Critical couplings of the well 1/(1 + r²)^(5/2), from Birman–Schwinger traces

In the continuum in three dimensions, H = −∇² − g v(r) (ħ = 1, mass ½), with v(r) = 1/(1 + r²)^(5/2). Bound states with ℓ = 0 appear at couplings g₁ < g₂ < …. Bound the first two from the sums Tₙ = Σⱼ gⱼ⁻ⁿ, then repeat for ℓ = 1 and for ℓ = 2.

Bounds are rounded outwards (lower ones down, upper ones up). Percentages come from the printed numbers.

At zero energy the radial function is f, with f″ + 2f′/r = −g v f and f(0) = 1. It decays when the Jost function D(g) = f(∞) vanishes. Expanding f = Σ(−g)ⁿfₙ gives f₀ = 1 and fₙ₊₁(r) = ∫₀^r s v(s) [1 − s/r] fₙ(s) ds, and these nested integrals were enclosed with piecewise Taylor polynomials in 1 s. With D = Σ(−g)ⁿdₙ:

d₁ = ∫ r v dr = 1/3 ≈ 0.3333333
d₂ ≈ 0.02777778, d₃ ≈ 0.001040639, d₄ ≈ 0.00002213512, d₅ ≈ 3.034874×10⁻⁷

Decimals are shown rounded, and later steps use unrounded values. D is the determinant Π(1 − g/gⱼ) of a positive kernel, so T₁ = d₁, T₂ = d₁T₁ − 2d₂, and so on by Newton's identities:

T₂ ≈ 0.111111111 − 0.055555556 ≈ 0.05555556
T₃ ≈ 0.01851852 − 0.009259259 + 0.003121916 ≈ 0.01238118
T₄ ≈ 0.004127058 − 0.001543210 + 0.000346880 − 0.000088540 ≈ 0.002842188
T₅ ≈ 0.0006554267

Positivity means Tₙ^(−1/n) < g₁ < Tₙ₋₁/Tₙ. By Bonferroni's inequalities, the first zero of D cut off at order n is a lower bound for odd n and an upper one for even n. A validated node count gives 4.332248 < g₁ < 4.332249, and brackets give each printed bound's relative error, from the middle of that interval.

n | Tₙ^(−1/n) | Tₙ₋₁/Tₙ | zero at order n
1 | 3.00 (31%) | none | 3.00 (31%)
2 | 4.242 (2.1%) | 6.01 (39%) | undecided
3 | 4.3226 (0.22%) | 4.49 (3.6%) | 4.283 (1.1%)
4 | 4.3309 (0.031%) | 4.357 (0.57%) | 4.3354 (0.073%)
5 | 4.33206 (0.0044%) | 4.3364 (0.096%) | 4.33211 (0.0032%)

Four traces also define a 2×2 Ritz problem, (T₁ − gT₂)(T₃ − gT₄) = (T₂ − gT₃)², or g² − 56.35332g + 225.9403 = 0. Its roots G₁ ≈ 4.34425 and G₂ ≈ 52.009 give g₁ ≤ 4.345, 1.9 times closer than T₃/T₄, and g₂ ≤ 52.1. Taking G₂⁻⁴ ≈ 1.37×10⁻⁷ out of T₄ raises that trace's bound from 4.330986 to g₁ ≥ 4.331038, which removes 4.1% of its error. Taking G₁⁻² ≈ 0.052987 out of T₂ gives g₂ ≥ 19.7, which is 17% below the node count's g₂ ≈ 23.635.

For ℓ = 1, the kernel is [1 − (s/r)³]/3:
d₁ = ∫ r v dr/3 = 1/9 ≈ 0.1111111
d₂ ≈ 0.004759658, d₃ ≈ 0.0001103346, d₄ ≈ 1.612336×10⁻⁶
T₂ ≈ 0.012345679 − 0.009519317 ≈ 0.002826362
T₃ ≈ 0.0003140402 − 0.0005288509 + 0.0003310037 ≈ 0.0001161930
T₄ ≈ 0.0000129103312 − 0.0000134525184 + 0.0000122593956 − 6.4493445×10⁻⁶ ≈ 5.267864×10⁻⁶
Then g² − 185.0861g + 3545.905 = 0, so 20.87 ≤ g₁ ≤ 21.71 and, from T₃, 37.8 ≤ g₂ ≤ 164.

For ℓ = 2, the kernel is [1 − (s/r)⁵]/5:
d₁ = ∫ r v dr/5 = 1/15 ≈ 0.06666667
d₂ ≈ 0.001900719, d₃ ≈ 0.00003147571, d₄ ≈ 3.457430×10⁻⁷
T₂ ≈ 0.0044444444 − 0.0038014370 ≈ 0.0006430074
T₃ ≈ 0.00004286716 − 0.00012671457 + 0.00009442714 ≈ 0.00001057973
T₄ ≈ 7.053154×10⁻⁷ − 1.2221761×10⁻⁶ + 2.0983809×10⁻⁶ − 1.3829720×10⁻⁶ ≈ 1.985482×10⁻⁷
Then g² − 408.8198g + 18545.60 = 0, so 47.3 ≤ g₁ ≤ 52.0 and, from T₃, 66.1 ≤ g₂ ≤ 357.

In these two cases node counts give g₁ ≈ 21.024 and 48.452, and g₂ ≈ 52.111 and 91.324, so g₂/g₁ goes from 5.46 to 2.48 and 1.88. Bargmann's 1/T₁ now falls short of g₁ by 57% and 69%, and T₂^(−1/2) by 11% and 19%. These intervals don't order the second ℓ = 0 level and the first ℓ = 2 level, which the node count puts at g ≈ 23.635 and 48.452.

Where the rounded working above lands on a short decimal, the bound is taken one unit further out, to allow for the digits not shown.